# Bounds from the two-particle reduced Hamiltonian: 6 electrons in 5 orbitals of cyanamide

Cyanamide (CH₂N₂, SMILES NC#N, with its heavy atoms numbered from the left). Bond lengths in Å: C–N3 1.15; N1–H5 1.01. We keep 6 electrons in 5 localized RHF/cc-pVDZ orbitals, and freeze the other 16. Filled in the mean field: 1 = sp(N1), 2 = σ(N1–H5), 3 = π(C–N3). Empty: 4 = σ*(N1–H5), 5 = π*(C–N3). Only the repulsion integrals that round to at least 20 millihartree in size are kept, and the mean field of the others is included in h.

H = Σ h_pq E_pq + ½ Σ (pq|rs) (E_pq E_rs − δ_qr E_ps), where E_pq = a†_p↑ a_q↑ + a†_p↓ a_q↓. It is defined by these rounded integrals, in units of 5 millihartree, with h_pq = h_qp and (pq|rs) = (qp|rs) = (rs|pq). Any others are zero.
h11 = −549, h22 = −632, h33 = −404, h44 = −411, h55 = −335, h12 = −17, h23 = 9, h24 = −69, h25 = −14, h34 = 7, h35 = −41, h45 = −4
(11|11) = 130, (11|22) = 108, (11|33) = 54, (11|44) = 98, (11|55) = 59, (22|22) = 155, (22|33) = 48, (22|44) = 135, (22|55) = 52, (33|33) = 106, (33|44) = 45, (33|55) = 106, (44|44) = 132, (44|55) = 49, (55|55) = 113
(12|12) = 9, (14|14) = 5, (24|24) = 33, (35|35) = 30
(11|12) = 5, (11|24) = 26, (11|25) = 6, (11|35) = 12, (11|45) = 5, (22|24) = 11, (22|25) = 11, (22|34) = −4, (22|35) = 11, (22|45) = 5, (33|24) = 5, (33|25) = −4, (33|35) = −5, (44|25) = 9, (44|34) = −4, (44|35) = 10, (44|45) = 4, (55|24) = 7, (55|25) = −4, (55|35) = −5
(12|14) = 5, (24|45) = 4

Proved bounds are rounded outwards, and the gaps between them come from the printed numbers. Means, estimates and other approximate numbers below are rounded one at a time, so a list of them can miss its exact total in the last digit, and one that shows as zero may just be small. The bounds and gains that are used to compare choices come from unrounded coefficients, so a proof with rounded ones can differ from them. Choices that are combined are tuned again together, so their gains do not simply add.

The aim is to bound the lowest energy E of 6 electrons from below, with a proof that diagonalizes only a two-particle matrix.

## A trial state

H is small enough to diagonalize numerically, so we use the ground state and its energy to choose a short trial state, allowing up to nine configurations and 36 determinants in all. For an upper bound, mix these configurations, where |22200⟩ means a†_1↑ a†_1↓ a†_2↑ a†_2↓ a†_3↑ a†_3↓ acting on the vacuum, and so on:
φ1 = |22200⟩
φ2 = |22002⟩
φ3 = |20220⟩
The determinant |22200⟩ has the energy −2·549 − 2·632 − 2·404 + 130 + 155 + 106 + 4·108 + 4·54 + 4·48 − 2·9 = −1957. By the Slater–Condon rules, the lower triangle of ⟨φi|H + 1957|φj⟩ is
φ1: 0
φ2: 30, 181
φ3: 33, 0, 375
Take ψ = 20 φ1 − 3 φ2 − 2 φ3. Then ⟨ψ|H + 1957|ψ⟩ = −3111 and ⟨ψ|ψ⟩ = 413, so E ≤ −1957 − 3111/413 ≤ −1964.53.

## Putting every pair in the lowest pair state

Each of N particles belongs to N − 1 pairs, so H is the sum over all pairs of M/(N − 1), where M = h(1) + h(2) + (N − 1) v(1, 2) is Coleman's reduced Hamiltonian for two particles, and v is the repulsion. If M's lowest eigenvalue is m, then M − m is a sum of projectors on pair states, each of which contributes the square of an operator that removes a pair. There are N(N − 1)/2 pairs, so E ≥ N m/2.

Write s12 for the singlet pair state of orbitals 1 and 2, t12 for their triplets, and so on. The diagonal of M is 2 h_pp + (N − 1)(pp|pp) for s_pp, and h_pp + h_qq + (N − 1)((pp|qq) ± (pq|pq)) for s_pq and t_pq. All eigenvalues below include the off-diagonal elements too, and were bounded in exact arithmetic.

With N = 6 electrons, the diagonal is
s11 −448, s12 −596, s13 −683, s14 −445, s15 −589, s22 −489, s23 −796, s24 −203, s25 −707, s33 −278, s34 −590, s35 −59, s44 −162, s45 −501, s55 −105
t12 −686, t13 −683, t14 −495, t15 −589, t23 −796, t24 −533, t25 −707, t34 −590, t35 −359, t45 −501
Its lowest singlet and triplet eigenvalues are at least −811.79 and −812.6, so E ≥ −3·812.6 = −2437.8.

The same can be done with the 4 holes. The completely filled state has the energy −1164. Holes repel each other as electrons do, and their one-particle matrix is minus the Fock matrix of that state, h′_pq = −h_pq − Σ_r (2 (pq|rr) − (pr|rq)):
h′11 = −205, h′22 = −167, h′33 = −178, h′44 = −337, h′55 = −280, h′12 = 12, h′23 = −9, h′24 = −13, h′25 = −11, h′34 = 5, h′35 = −15, h′45 = −20

With N = 4 holes, the diagonal is
s11 −20, s12 −21, s13 −221, s14 −233, s15 −308, s22 131, s23 −201, s24 0, s25 −291, s33 −38, s34 −380, s35 −50, s44 −278, s45 −470, s55 −221
t12 −75, t13 −221, t14 −263, t15 −308, t23 −201, t24 −198, t25 −291, t34 −380, t35 −230, t45 −470
Its lowest singlet and triplet eigenvalues are at least −477.99 and −472.91, so E ≥ −1164 − 2·477.99 = −2119.98.

Holes do better, so go on with holes. The bound is still about 155.5 below the upper bound.

## Limits on how the pairs can be distributed

From now on let s12 and t12 also stand for the mean numbers of hole pairs in those states, and n1 for the mean number of holes in orbital 1. Counting pairs gives 3 n1 = 2 s11 + Σ_q (s1q + t1q), over q ≠ 1. The bound lets all 6 pairs sit in one state, which fermions can't do. None of these quantities can be negative:
- 3 − Σ s, summed over all singlet states, which is half the excess of the total spin squared over its least value.
- 1 − n_p + s_pp, 2 − n_p − n_q + 2 s_pq and 6 − 3 n_p − 3 n_q + 2 t_pq, from squaring the operators that add a pair of holes (the D condition).
- n_p − 2 s_pp, n_p + s_pq − t_pq and 3 n_p − 3 s_pq − t_pq, from squaring the operators that flip a spin in p, or move a particle from p to q without or with a spin matrix (the G condition).
Subtracting any positive multiples of them from H only lowers it, and changes only the diagonal of M and a constant. Subtracting x s_pq or x t_pq lowers that element by 3x, and subtracting x n_p lowers each element by x for each of its particles in p.

Optimizing all 71 quantities together shows that they could raise the bound to about −2003.38 (computed, not proved), and we look for a short proof that comes close to that. We add a few quantities at a time, and stop when the rest would close little of the gap to the upper bound.

## Round 1

The bound so far would be reached by about these numbers of pairs, after sharing out any under 0.1 among the rest:
s34 = 0.14, s45 = 5.86
They imply n ≈ (0.00, 0.00, 0.05, 2.00, 1.95), against (0.00, 0.02, 0.04, 1.98, 1.96) in ψ. By itself a quantity can help only if it is negative for these numbers, and it can be used most heavily if it is nearly zero in ψ. Each table has a selection of the quantities not yet subtracted. Of those that are clearly negative, it has up to seven that are most negative compared with their effect on M, and any with Σ s. Of those that are clearly positive, it has the one that is smallest in ψ. The last column is what each quantity would add alone, with the best multiples (computed, not proved).

| quantity | for these numbers | in ψ | gain |
| --- | --- | --- | --- |
| 3 − Σ s | −3.00 | 0.00 | 5.1 |
| n3 − 2 s33 | 0.05 | 0.00 | 0.0 |
| 1 − n4 + s44 | −1.00 | 0.01 | 72.3 |
| 1 − n5 + s55 | −0.95 | 0.02 | 59.5 |
| 3 n3 − 3 s34 − t34 | −0.28 | 0.00 | 2.6 |
| 6 − 3 n4 − 3 n5 + 2 t45 | −5.86 | 0.00 | 5.1 |
| 3 n4 − 3 s45 − t45 | −11.58 | 0.13 | 10.0 |
| 3 n5 − 3 s45 − t45 | −11.72 | 0.06 | 10.2 |

Optimizing these together, and leaving out those that add little, leads us to subtract
59.1(1 − n4 + s44) + 50.9(1 − n5 + s55) + 5.5(3 n5 − 3 s45 − t45)

This leaves the constant 110 to pay, and the diagonal of M becomes
s11 −20, s12 −21, s13 −221, s14 −173.9, s15 −273.6, s22 131, s23 −201, s24 59.1, s25 −256.6, s33 −38, s34 −320.9, s35 −15.6, s44 −337.1, s45 −327, s55 −304.9
t12 −75, t13 −221, t14 −203.9, t15 −273.6, t23 −201, t24 −138.9, t25 −256.6, t34 −320.9, t35 −195.6, t45 −360
Its lowest singlet and triplet eigenvalues are at least −365.82 and −365.84, so E ≥ −1164 − 2·365.84 − 110 = −2005.68.

## Where the slack is

As we saw, all the quantities together give about −2003.38. They only change the diagonal of M. The full D, Q and G conditions, whose squares also mix different orbitals, would give about −1964.91 with the same limit on the spin (both computed, not proved).

The lower bound is at most 41.15 below the upper bound. Evaluating each nonnegative part in ψ shows where that slack lies.

| part | slack |
| --- | --- |
| 59.1(1 − n4 + s44) | 0.57 |
| 50.9(1 − n5 + s55) | 1.11 |
| 5.5(3 n5 − 3 s45 − t45) | 0.32 |
| the pairs above the lowest eigenvalue of M | 39.15 |

## Result

So −2005.68 ≤ E ≤ −1964.53 is proved for this Hamiltonian. The window is 41.15 wide (about 206 millihartree). Diagonalizing in floating point gives E ≈ −1964.89, which isn't part of the proof.

# The same method for 6 electrons in 5 orbitals of cyanamide with its N1–H5 bond stretched to 1.30 Å

Cyanamide (CH₂N₂, SMILES NC#N, with its heavy atoms numbered from the left), with its N1–H5 bond stretched from 1.01 to 1.30 Å. Bond lengths in Å: C–N3 1.15. We keep 6 electrons in 5 localized RHF/cc-pVDZ orbitals, and freeze the other 16. Filled in the mean field: 1 = sp(N1), 2 = σ(N1–H5), 3 = π(C–N3). Empty: 4 = σ*(N1–H5), 5 = π*(C–N3). Only the repulsion integrals that round to at least 20 millihartree in size are kept, and the mean field of the others is included in h.

H = Σ h_pq E_pq + ½ Σ (pq|rs) (E_pq E_rs − δ_qr E_ps), where E_pq = a†_p↑ a_q↑ + a†_p↓ a_q↓. It is defined by these rounded integrals, in units of 5 millihartree, with h_pq = h_qp and (pq|rs) = (qp|rs) = (rs|pq). Any others are zero.
h11 = −538, h22 = −561, h33 = −401, h44 = −418, h55 = −333, h12 = −23, h13 = −3, h14 = −7, h15 = 4, h23 = 10, h24 = −76, h25 = −12, h34 = 5, h35 = −39, h45 = −10
(11|11) = 133, (11|22) = 100, (11|33) = 54, (11|44) = 92, (11|55) = 59, (22|22) = 131, (22|33) = 47, (22|44) = 120, (22|55) = 52, (33|33) = 106, (33|44) = 44, (33|55) = 106, (44|44) = 123, (44|55) = 48, (55|55) = 112
(12|12) = 7, (14|14) = 5, (24|24) = 34, (35|35) = 30
(11|12) = 5, (11|15) = −4, (11|24) = 28, (11|25) = 6, (11|35) = 12, (11|45) = 7, (22|12) = 4, (22|14) = 4, (22|24) = 11, (22|25) = 11, (22|34) = −5, (22|35) = 10, (22|45) = 6, (33|24) = 6, (33|25) = −6, (33|34) = 6, (33|35) = −5, (44|12) = 4, (44|25) = 10, (44|34) = −6, (44|35) = 9, (44|45) = 5, (55|24) = 9, (55|25) = −6, (55|34) = 5, (55|35) = −5
(12|14) = 5, (24|45) = 5

The aim is to bound the lowest energy E of 6 electrons from below, with a proof that diagonalizes only a two-particle matrix.

## A trial state

H is small enough to diagonalize numerically, so we use the ground state and its energy to choose a short trial state, allowing up to nine configurations and 36 determinants in all. For an upper bound, mix these configurations, where |22200⟩ means a†_1↑ a†_1↓ a†_2↑ a†_2↓ a†_3↑ a†_3↓ acting on the vacuum, and so on:
φ1 = |22200⟩
φ2 = |22002⟩
φ3 = |20220⟩
φ4 = |20022⟩
The determinant |22200⟩ has the energy −2·538 − 2·561 − 2·401 + 133 + 131 + 106 + 4·100 + 4·54 + 4·47 − 2·7 = −1840. By the Slater–Condon rules, the lower triangle of ⟨φi|H + 1840|φj⟩ is
φ1: 0
φ2: 30, 182
φ3: 34, 0, 238
φ4: 0, 34, 30, 416
Take ψ = 50 φ1 − 8 φ2 − 7 φ3 + φ4. Then ⟨ψ|H + 1840|ψ⟩ = −25038 and ⟨ψ|ψ⟩ = 2614, so E ≤ −1840 − 25038/2614 ≤ −1849.57.

## Putting every pair in the lowest pair state

All eigenvalues below include the off-diagonal elements too, and were bounded in exact arithmetic.

With N = 6 electrons, the diagonal is
s11 −411, s12 −564, s13 −669, s14 −471, s15 −576, s22 −467, s23 −727, s24 −209, s25 −634, s33 −272, s34 −599, s35 −54, s44 −221, s45 −511, s55 −106
t12 −634, t13 −669, t14 −521, t15 −576, t23 −727, t24 −549, t25 −634, t34 −599, t35 −354, t45 −511
Its lowest singlet and triplet eigenvalues are at least −755.78 and −756.75, so E ≥ −3·756.75 = −2270.25.

The same can be done with the 4 holes. The completely filled state has the energy −1161. Holes repel each other as electrons do, and their one-particle matrix is minus the Fock matrix of that state, h′_pq = −h_pq − Σ_r (2 (pq|rr) − (pr|rq)):
h′11 = −193, h′22 = −167, h′33 = −177, h′44 = −274, h′55 = −279, h′12 = 6, h′13 = 3, h′14 = −1, h′23 = −10, h′24 = −16, h′25 = −8, h′34 = −5, h′35 = −13, h′45 = −21

With N = 4 holes, the diagonal is
s11 13, s12 −39, s13 −208, s14 −176, s15 −295, s22 59, s23 −203, s24 21, s25 −290, s33 −36, s34 −319, s35 −48, s44 −179, s45 −409, s55 −222
t12 −81, t13 −208, t14 −206, t15 −295, t23 −203, t24 −183, t25 −290, t34 −319, t35 −228, t45 −409
Its lowest singlet and triplet eigenvalues are at least −419.63 and −412.8, so E ≥ −1161 − 2·419.63 = −2000.26.

Holes do better, so go on with holes. The bound is still about 150.7 below the upper bound.

## Limits on how the pairs can be distributed

From now on let s12 and t12 also stand for the mean numbers of hole pairs in those states, and n1 for the mean number of holes in orbital 1. Counting pairs gives 3 n1 = 2 s11 + Σ_q (s1q + t1q), over q ≠ 1. None of these quantities can be negative:
- 3 − Σ s, summed over all singlet states, which is half the excess of the total spin squared over its least value.
- 1 − n_p + s_pp, 2 − n_p − n_q + 2 s_pq and 6 − 3 n_p − 3 n_q + 2 t_pq, from squaring the operators that add a pair of holes (the D condition).
- n_p − 2 s_pp, n_p + s_pq − t_pq and 3 n_p − 3 s_pq − t_pq, from squaring the operators that flip a spin in p, or move a particle from p to q without or with a spin matrix (the G condition).
Subtracting x s_pq or x t_pq lowers that element by 3x, and subtracting x n_p lowers each element by x for each of its particles in p.

Optimizing all 71 quantities together shows that they could raise the bound to about −1897.52 (computed, not proved), and we look for a short proof that comes close to that.

## Round 1

The bound so far would be reached by about these numbers of pairs, after sharing out any under 0.1 among the rest:
s34 = 0.12, s45 = 5.75, s55 = 0.13
They imply n ≈ (0.00, 0.00, 0.04, 1.96, 2.00), against (0.00, 0.04, 0.05, 1.96, 1.95) in ψ. The last column is what each quantity would add alone, with the best multiples (computed, not proved).

| quantity | for these numbers | in ψ | gain |
| --- | --- | --- | --- |
| 3 − Σ s | −3.00 | 0.00 | 6.8 |
| 1 − n4 + s44 | −0.96 | 0.02 | 86.2 |
| n4 − 2 s44 | 1.96 | 0.00 | 0.0 |
| 1 − n5 + s55 | −0.87 | 0.02 | 39.7 |
| 3 n3 − 3 s34 − t34 | −0.24 | 0.00 | 1.6 |
| 6 − 3 n4 − 3 n5 + 2 t45 | −5.88 | 0.00 | 6.8 |
| 3 n4 − 3 s45 − t45 | −11.38 | 0.15 | 13.5 |
| 3 n5 − 3 s45 − t45 | −11.24 | 0.11 | 13.6 |

Optimizing these together, and leaving out those that add little, leads us to subtract
70(1 − n4 + s44) + 20.4(1 − n5 + s55) + 3.6(3 n4 − 3 s45 − t45)

This leaves the constant 90.4 to pay, and the diagonal of M becomes
s11 13, s12 −39, s13 −208, s14 −116.8, s15 −274.6, s22 59, s23 −203, s24 80.2, s25 −269.6, s33 −36, s34 −259.8, s35 −27.6, s44 −270.6, s45 −297, s55 −242.4
t12 −81, t13 −208, t14 −146.8, t15 −274.6, t23 −203, t24 −123.8, t25 −269.6, t34 −259.8, t35 −207.6, t45 −318.6
Its lowest singlet and triplet eigenvalues are at least −325.18 and −325.21, so E ≥ −1161 − 2·325.21 − 90.4 = −1901.82.

## Where the slack is

As we saw, all the quantities together give about −1897.52. They only change the diagonal of M. The full D, Q and G conditions, whose squares also mix different orbitals, would give about −1850.00 with the same limit on the spin (both computed, not proved).

The lower bound is at most 52.25 below the upper bound.

| part | slack |
| --- | --- |
| 70(1 − n4 + s44) | 1.34 |
| 20.4(1 − n5 + s55) | 0.51 |
| 3.6(3 n4 − 3 s45 − t45) | 0.53 |
| the pairs above the lowest eigenvalue of M | 49.87 |

## Result

So −1901.82 ≤ E ≤ −1849.57 is proved for this Hamiltonian. The window is 52.25 wide (about 261 millihartree). Diagonalizing in floating point gives E ≈ −1849.88, which isn't part of the proof.

# The same method for 6 electrons in 5 orbitals of cyanamide with its N1–H5 bond stretched to 1.75 Å

Cyanamide (CH₂N₂, SMILES NC#N, with its heavy atoms numbered from the left), with its N1–H5 bond stretched from 1.01 to 1.75 Å. Bond lengths in Å: C–N3 1.15. We keep 6 electrons in 5 localized RHF/cc-pVDZ orbitals, and freeze the other 16. Filled in the mean field: 1 = sp(N1), 2 = σ(N1–H5), 3 = π(C–N3). Empty: 4 = σ*(N1–H5), 5 = π*(C–N3). Only the repulsion integrals that round to at least 20 millihartree in size are kept, and the mean field of the others is included in h.

H = Σ h_pq E_pq + ½ Σ (pq|rs) (E_pq E_rs − δ_qr E_ps), where E_pq = a†_p↑ a_q↑ + a†_p↓ a_q↓. It is defined by these rounded integrals, in units of 5 millihartree, with h_pq = h_qp and (pq|rs) = (qp|rs) = (rs|pq). Any others are zero.
h11 = −530, h22 = −486, h33 = −398, h44 = −405, h55 = −331, h12 = −18, h13 = −5, h14 = −12, h15 = 7, h23 = 23, h24 = −85, h25 = −14, h34 = 7, h35 = −36, h45 = −18
(11|11) = 138, (11|22) = 92, (11|33) = 53, (11|44) = 84, (11|55) = 60, (22|22) = 105, (22|33) = 47, (22|44) = 101, (22|55) = 51, (33|33) = 104, (33|44) = 44, (33|55) = 104, (44|44) = 109, (44|55) = 48, (55|55) = 110
(12|12) = 6, (14|14) = 5, (24|24) = 34, (35|35) = 29
(11|14) = 4, (11|15) = −7, (11|23) = −5, (11|24) = 31, (11|25) = 8, (11|34) = −4, (11|35) = 11, (11|45) = 10, (22|12) = 5, (22|14) = 4, (22|24) = 11, (22|25) = 10, (22|34) = −7, (22|35) = 9, (22|45) = 7, (33|24) = 8, (33|25) = −8, (33|34) = 10, (33|35) = −5, (44|12) = 5, (44|25) = 10, (44|34) = −9, (44|35) = 7, (44|45) = 5, (55|24) = 11, (55|25) = −8, (55|34) = 9, (55|35) = −4
(12|14) = 5, (23|24) = −5, (23|35) = −4, (24|45) = 7, (35|45) = 5

The aim is to bound the lowest energy E of 6 electrons from below, with a proof that diagonalizes only a two-particle matrix.

## A trial state

H is small enough to diagonalize numerically, so we use the ground state and its energy to choose a short trial state, allowing up to nine configurations and 36 determinants in all. For an upper bound, mix these configurations, where |2↑↓20⟩ means a†_1↑ a†_1↓ a†_2↑ a†_3↓ a†_4↑ a†_4↓ acting on the vacuum, and so on:
φ1 = |22200⟩
φ2 = |20220⟩
φ3 = |22002⟩
φ4 = |20022⟩
φ5 = |2↑↓20⟩ − |2↓↑20⟩
φ6 = |22↑↓0⟩ − |22↓↑0⟩
φ7 = |2↑20↓⟩ − |2↓20↑⟩
φ8 = |2↑2↓0⟩ − |2↓2↑0⟩
φ9 = |02220⟩
The determinant |22200⟩ has the energy −2·530 − 2·486 − 2·398 + 138 + 105 + 104 + 4·92 + 4·53 + 4·47 − 2·6 = −1725. By the Slater–Condon rules, the lower triangle of ⟨φi|H + 1725|φj⟩ is
φ1: 0
φ2: 34, 124
φ3: 29, 0, 184
φ4: 0, 29, 34, 308
φ5: 0, 26, 0, 0, 262
φ6: 0, 10, 10, 0, 18, 128
φ7: 0, 14, 8, 0, 0, 0, 256
φ8: −2, −24, 0, 0, −6, −26, 18, 180
φ9: 5, 6, 0, 0, 0, 0, 0, −10, 165
Take ψ = 50 φ1 − 13 φ2 − 8 φ3 + 2 φ4 + φ5 + φ6 + φ7 − φ8 − φ9. Then ⟨ψ|H + 1725|ψ⟩ = −37353 and ⟨ψ|ψ⟩ = 2746, so E ≤ −1725 − 37353/2746 ≤ −1738.60.

## Putting every pair in the lowest pair state

All eigenvalues below include the off-diagonal elements too, and were bounded in exact arithmetic.

With N = 6 electrons, the diagonal is
s11 −370, s12 −526, s13 −663, s14 −490, s15 −561, s22 −447, s23 −649, s24 −216, s25 −562, s33 −276, s34 −583, s35 −64, s44 −265, s45 −496, s55 −112
t12 −586, t13 −663, t14 −540, t15 −561, t23 −649, t24 −556, t25 −562, t34 −583, t35 −354, t45 −496
Its lowest singlet and triplet eigenvalues are at least −709.99 and −694.22, so E ≥ −3·709.99 = −2129.97.

The same can be done with the 4 holes. The completely filled state has the energy −1146. Holes repel each other as electrons do, and their one-particle matrix is minus the Fock matrix of that state, h′_pq = −h_pq − Σ_r (2 (pq|rr) − (pr|rq)):
h′11 = −175, h′22 = −161, h′33 = −173, h′44 = −219, h′55 = −276, h′12 = 3, h′13 = 5, h′23 = −13, h′24 = −21, h′25 = −5, h′34 = −4, h′35 = −9, h′45 = −21

With N = 4 holes, the diagonal is
s11 64, s12 −42, s13 −189, s14 −127, s15 −271, s22 −7, s23 −193, s24 25, s25 −284, s33 −34, s34 −260, s35 −50, s44 −111, s45 −351, s55 −222
t12 −78, t13 −189, t14 −157, t15 −271, t23 −193, t24 −179, t25 −284, t34 −260, t35 −224, t45 −351
Its lowest singlet and triplet eigenvalues are at least −370.77 and −355.34, so E ≥ −1146 − 2·370.77 = −1887.54.

Holes do better, so go on with holes. The bound is still about 148.9 below the upper bound.

## Limits on how the pairs can be distributed

From now on let s12 and t12 also stand for the mean numbers of hole pairs in those states, and n1 for the mean number of holes in orbital 1. Counting pairs gives 3 n1 = 2 s11 + Σ_q (s1q + t1q), over q ≠ 1. None of these quantities can be negative:
- 3 − Σ s, summed over all singlet states, which is half the excess of the total spin squared over its least value.
- 1 − n_p + s_pp, 2 − n_p − n_q + 2 s_pq and 6 − 3 n_p − 3 n_q + 2 t_pq, from squaring the operators that add a pair of holes (the D condition).
- n_p − 2 s_pp, n_p + s_pq − t_pq and 3 n_p − 3 s_pq − t_pq, from squaring the operators that flip a spin in p, or move a particle from p to q without or with a spin matrix (the G condition).
Subtracting x s_pq or x t_pq lowers that element by 3x, and subtracting x n_p lowers each element by x for each of its particles in p.

Optimizing all 71 quantities together shows that they could raise the bound to about −1805.99 (computed, not proved), and we look for a short proof that comes close to that.

## Round 1

The bound so far would be reached by about these numbers of pairs, after sharing out any under 0.1 among the rest:
s34 = 0.17, s45 = 5.57, s55 = 0.26
They imply n ≈ (0.00, 0.00, 0.06, 1.91, 2.03), against (0.00, 0.13, 0.05, 1.87, 1.95) in ψ. That puts more than two holes in orbital 5. The last column is what each quantity would add alone, with the best multiples (computed, not proved).

| quantity | for these numbers | in ψ | gain |
| --- | --- | --- | --- |
| 3 − Σ s | −3.00 | 0.00 | 15.4 |
| 1 − n4 + s44 | −0.91 | 0.06 | 41.7 |
| 1 − n5 + s55 | −0.77 | 0.02 | 16.3 |
| n5 − 2 s55 | 1.51 | 0.00 | 0.0 |
| 3 n3 − 3 s34 − t34 | −0.34 | 0.01 | 0.5 |
| 6 − 3 n4 − 3 n5 + 2 t45 | −5.83 | 0.01 | 15.2 |
| 3 n4 − 3 s45 − t45 | −10.97 | 0.14 | 30.6 |
| 3 n5 − 3 s45 − t45 | −10.62 | 0.38 | 30.0 |

Optimizing these together, and leaving out those that add little, leads us to subtract
26.9(1 − n4 + s44) + 60.6(1 − n5 + s55) + 21.1(n5 − 2 s55) + 7.7(3 n3 − 3 s34 − t34) + 6.8(3 n4 − 3 s45 − t45)

This leaves the constant 87.5 to pay, and the diagonal of M becomes
s11 64, s12 −42, s13 −212.1, s14 −120.5, s15 −231.5, s22 −7, s23 −216.1, s24 31.5, s25 −244.5, s33 −80.2, s34 −207.3, s35 −33.6, s44 −178.7, s45 −243.8, s55 −198.2
t12 −78, t13 −212.1, t14 −150.5, t15 −231.5, t23 −216.1, t24 −172.5, t25 −244.5, t34 −253.5, t35 −207.6, t45 −284.6
Its lowest singlet and triplet eigenvalues are at least −293.02 and −293.02, so E ≥ −1146 − 2·293.02 − 87.5 = −1819.54.

## Round 2

The bound so far would be reached by about these numbers of pairs, after sharing out any under 0.1 among the rest:
s23 = 0.21, s25 = 1.07, s34 = 0.24, s44 = 0.19, s45 = 0.44, s55 = 1.04, t25 = 0.24, t34 = 0.2, t45 = 2.37
They imply n ≈ (0.00, 0.51, 0.22, 1.21, 2.07).

| quantity | for these numbers | in ψ | gain |
| --- | --- | --- | --- |
| 3 − Σ s | −0.19 | 0.00 | 0.5 |
| n3 − 2 s33 | 0.22 | 0.00 | 0.0 |
| 6 − 3 n2 − 3 n5 + 2 t25 | −1.24 | 0.14 | 3.2 |
| 3 n2 − 3 s25 − t25 | −1.93 | 0.01 | 8.1 |
| 2 − n3 − n5 + 2 s35 | −0.28 | 0.00 | 7.3 |
| 6 − 3 n3 − 3 n5 + 2 t35 | −0.85 | 0.00 | 11.0 |
| 2 − n4 − n5 + 2 s45 | −0.40 | 0.00 | 3.1 |
| n4 + s45 − t45 | −0.72 | 0.05 | 4.9 |

Optimizing these together with the ones subtracted earlier, and leaving out those that add little, leads us to subtract, in all,
10.1(3 − Σ s) + 37.9(1 − n4 + s44) + 57.4(1 − n5 + s55) + 6.4(3 n3 − 3 s34 − t34) + 25.7(2 − n3 − n5 + 2 s35) + 13.5(6 − 3 n3 − 3 n5 + 2 t35)

This leaves the constant 258 to pay, and the diagonal of M becomes
s11 94.3, s12 −11.7, s13 −111.7, s14 −58.8, s15 −117.1, s22 23.3, s23 −115.7, s24 93.2, s25 −130.1, s33 90.3, s34 −87.2, s35 −3.3, s44 −118.6, s45 −159.2, s55 −116.7
t12 −78, t13 −142, t14 −119.1, t15 −147.4, t23 −146, t24 −141.1, t25 −160.4, t34 −155.9, t35 −134.4, t45 −189.5
Its lowest singlet and triplet eigenvalues are at least −201.23 and −201.23, so E ≥ −1146 − 2·201.23 − 258 = −1806.46.

## Where the slack is

As we saw, all the quantities together give about −1805.99. They only change the diagonal of M. The full D, Q and G conditions, whose squares also mix different orbitals, would give about −1739.33 with the same limit on the spin (both computed, not proved).

The lower bound is at most 67.86 below the upper bound.

| part | slack |
| --- | --- |
| 10.1(3 − Σ s) | 0.00 |
| 37.9(1 − n4 + s44) | 2.43 |
| 57.4(1 − n5 + s55) | 1.42 |
| 6.4(3 n3 − 3 s34 − t34) | 0.07 |
| 25.7(2 − n3 − n5 + 2 s35) | 0.02 |
| 13.5(6 − 3 n3 − 3 n5 + 2 t35) | 0.03 |
| the pairs above the lowest eigenvalue of M | 63.89 |

## Result

So −1806.46 ≤ E ≤ −1738.60 is proved for this Hamiltonian. The window is 67.86 wide (about 339 millihartree). Diagonalizing in floating point gives E ≈ −1738.99, which isn't part of the proof.